Certifying the spin gap of a C₁₁H₁₁ radical with one pentagon in the Pariser–Parr–Pople model

The molecule is C₁₁H₁₁, with the SMILES [CH2]C1=C(C=C)C=C(C=C)C1=C. Its 11 carbons, numbered in that order, have one π orbital each, and the 11 bonds are 1–2–3–4–5, 6–7–8–9, 10–11, 2–10, 3–6 and 7–10. The Hamiltonian is H = −t Σ hᵢⱼ + U Σ nᵢ↑nᵢ↓ + Σ Vᵢⱼ(nᵢ − 1)(nⱼ − 1), where hᵢⱼ = Σσ (c†ᵢσ cⱼσ + h.c.) hops along a bond. Here t = 2.4 eV and U = 11.26 eV. The geometry is idealized as flat, with bonds of 1.4 Å, regular rings, radial bonds from the rings and 120° angles in the chains; 2–3–4–5 and 10–7–8–9 are trans. The last sum has each pair of atoms once. At r Å apart, Vᵢⱼ is Ohno's form U/√(1 + (Ur/14.4)²) rounded to 0.01 eV, which at the shortest distances gives 7.59 eV at 1.40 Å, 5.54 eV at 2.265 Å and 5.25 eV at 2.425 Å.

For 11 π electrons in this finite lattice model, E(S) is the lowest energy with total spin S. Which spin lies lowest, and by how much?

Bounds are rounded outwards (lower ones down, upper ones up). Gaps and percentages come from the rounded numbers.

The Hückel levels are −5.722, −3.783, −3.119, −1.794, −1.721, 0, 1.256, 2.034, 2.873, 4.872 and 5.104 eV, so 11 free electrons leave an open shell, with one in the orbital at 0 eV. That level is spanned by |1⟩ − |3⟩ + |5⟩ + |7⟩ − |9⟩ − |11⟩. The odd ring on atoms 2, 3, 6, 7 and 10 puts the graph outside Lieb's theorem. The table has the first four of the six possible spins.

S | multiplets | free electrons | E(S) ≤ (Lanczos vector)
1/2 | 104,544 | −32.28 | −22.825
3/2 | 81,675 | −29.30 | −20.468
5/2 | 24,200 | −25.47 | −17.799
7/2 | 2,904 | −19.48 | −13.622

The trial states suggest Δ = E(3/2) − E(1/2) ≈ 2.357 eV, but a positive lower bound on Δ needs a lower bound on E(3/2) above −22.825 eV. We minimize ⟨H⟩ over moments for which ⟨A†B⟩ is a positive semidefinite matrix, and verify the dual solution in interval arithmetic. The sector enters as ⟨A†Z⟩ = 0 for Z = Σnᵢ − 11 and the total Sᶻ − S and S⁺, which annihilate a multiplet's top state. Moments are averaged over the symmetry (1↔11, 2↔10, 3↔7, 4↔8, 5↔9). Rung 0 draws A and B from 1, cᵢσ, nᵢ, nᵢ↑nᵢ↓, cᵢ↑cᵢ↓ and the spins Sᵢ, and each later rung adds a family, all together with adjoints, spin-rotated images and i ↔ j.

rung | added | moments | seconds | E(1/2) ≥ | E(3/2) ≥ | Δ ≥ | Δ ≤
0 | – | 393 and 393 | 0.6 | −32.238 | −29.169 | −6.344 | 11.770
1 | nᵢ↓cᵢ↑ on the 11 atoms | 563 and 563 | 1.0 | −26.960 | −25.027 | −2.202 | 6.492
2 | c†ᵢσ cⱼσ′ and cᵢσ cⱼσ′ on the 11 bonds | 1503 and 1503 | 10 | −24.325 | −22.284 | 0.541 | 3.857
3 | Sᶻᵢcⱼ↑ + S⁻ᵢcⱼ↓ on the 11 bonds | 2069 and 2069 | 17 | −23.864 | −21.813 | 1.012 | 3.396
4 | nᵢcⱼ↑ on the 11 bonds | 2984 and 2984 | 44 | −23.566 | −21.549 | 1.276 | 3.098
5 | c†ⱼ↓cᵢ↑cᵢ↓ on the 11 bonds | 4204 and 4204 | 89 | −23.457 | −21.422 | 1.403 | 2.989

Rung 2 is the first to prove Δ > 0, and the last bracket is 67% as wide as the expected gap. For the other spins, rung 2 without the condition on S⁺ gives E(S) ≥ −19.179 eV for all S ≥ 5/2. So the ground state is a doublet, and these bounds put every other spin at least 1.403 eV higher. The differences of each rung's two lower bounds, 1.933, 2.041, 2.051, 2.017 and 2.035 eV from rung 1 on, are only estimates. At rung 3, a rotation-invariant mixture with only ⟨S²⟩ ≥ 15/4 has 941 moments and gives E(3/2) ≥ −23.925 eV, a loss of 2.112 eV. Keeping Sᶻ = 3/2 but dropping the condition on S⁺ gives −21.814 eV, a loss of 0.001 eV.

Some uncertified moments at rung 5, beside the symmetry-averaged trial states', are:

moment | S = 1/2, optimum | S = 1/2, trial | S = 3/2, optimum | S = 3/2, trial
⟨Sᶻ₁⟩ | 0.103 | 0.097 | 0.316 | 0.409
⟨Sᶻ₂⟩ | −0.014 | −0.032 | 0.054 | 0.093
⟨Sᶻ₃⟩ | 0.099 | 0.144 | 0.103 | 0.139
⟨Sᶻ₄⟩ | −0.028 | −0.048 | 0.012 | −0.038
⟨Sᶻ₅⟩ | 0.101 | 0.123 | 0.184 | 0.151
⟨Sᶻ₆⟩ | −0.024 | −0.069 | 0.162 | −0.007
⟨h₁₂⟩ | 1.448 | 1.559 | 0.963 | 0.712
⟨h₂₃⟩ | 0.848 | 0.778 | 0.894 | 0.647
⟨h₂,₁₀⟩ | 0.764 | 0.640 | 1.034 | 1.339
⟨h₃₄⟩ | 0.882 | 0.844 | 1.009 | 0.931
⟨h₃₆⟩ | 1.168 | 1.179 | 0.979 | 1.170
⟨h₄₅⟩ | 1.605 | 1.641 | 1.383 | 1.556
electrons per orbital at −1.794 | 1.851 | 1.889 | 1.421 | 1.116
electrons per orbital at −1.721 | 1.855 | 1.872 | 1.527 | 1.855
electrons per orbital at 0.000 | 0.984 | 1.006 | 0.976 | 0.981
electrons per orbital at 1.256 | 0.213 | 0.150 | 0.819 | 0.900
electrons per orbital at 2.034 | 0.104 | 0.097 | 0.276 | 0.210

For the plain Hubbard model on the same graph, in units of t, the first rungs give these lower bounds on Δ.

model | E(1/2) ≤ | E(3/2) ≤ | difference | rung 1 | rung 2 | rung 3
Hubbard, U = 1t | −10.965 | −9.922 | 1.043 | 0.726 | 0.784 | 0.889
Hubbard, U = 2t | −8.939 | −8.069 | 0.870 | 0.219 | 0.333 | 0.554
Hubbard, U = 4t | −6.130 | −5.506 | 0.624 | −0.403 | −0.224 | 0.159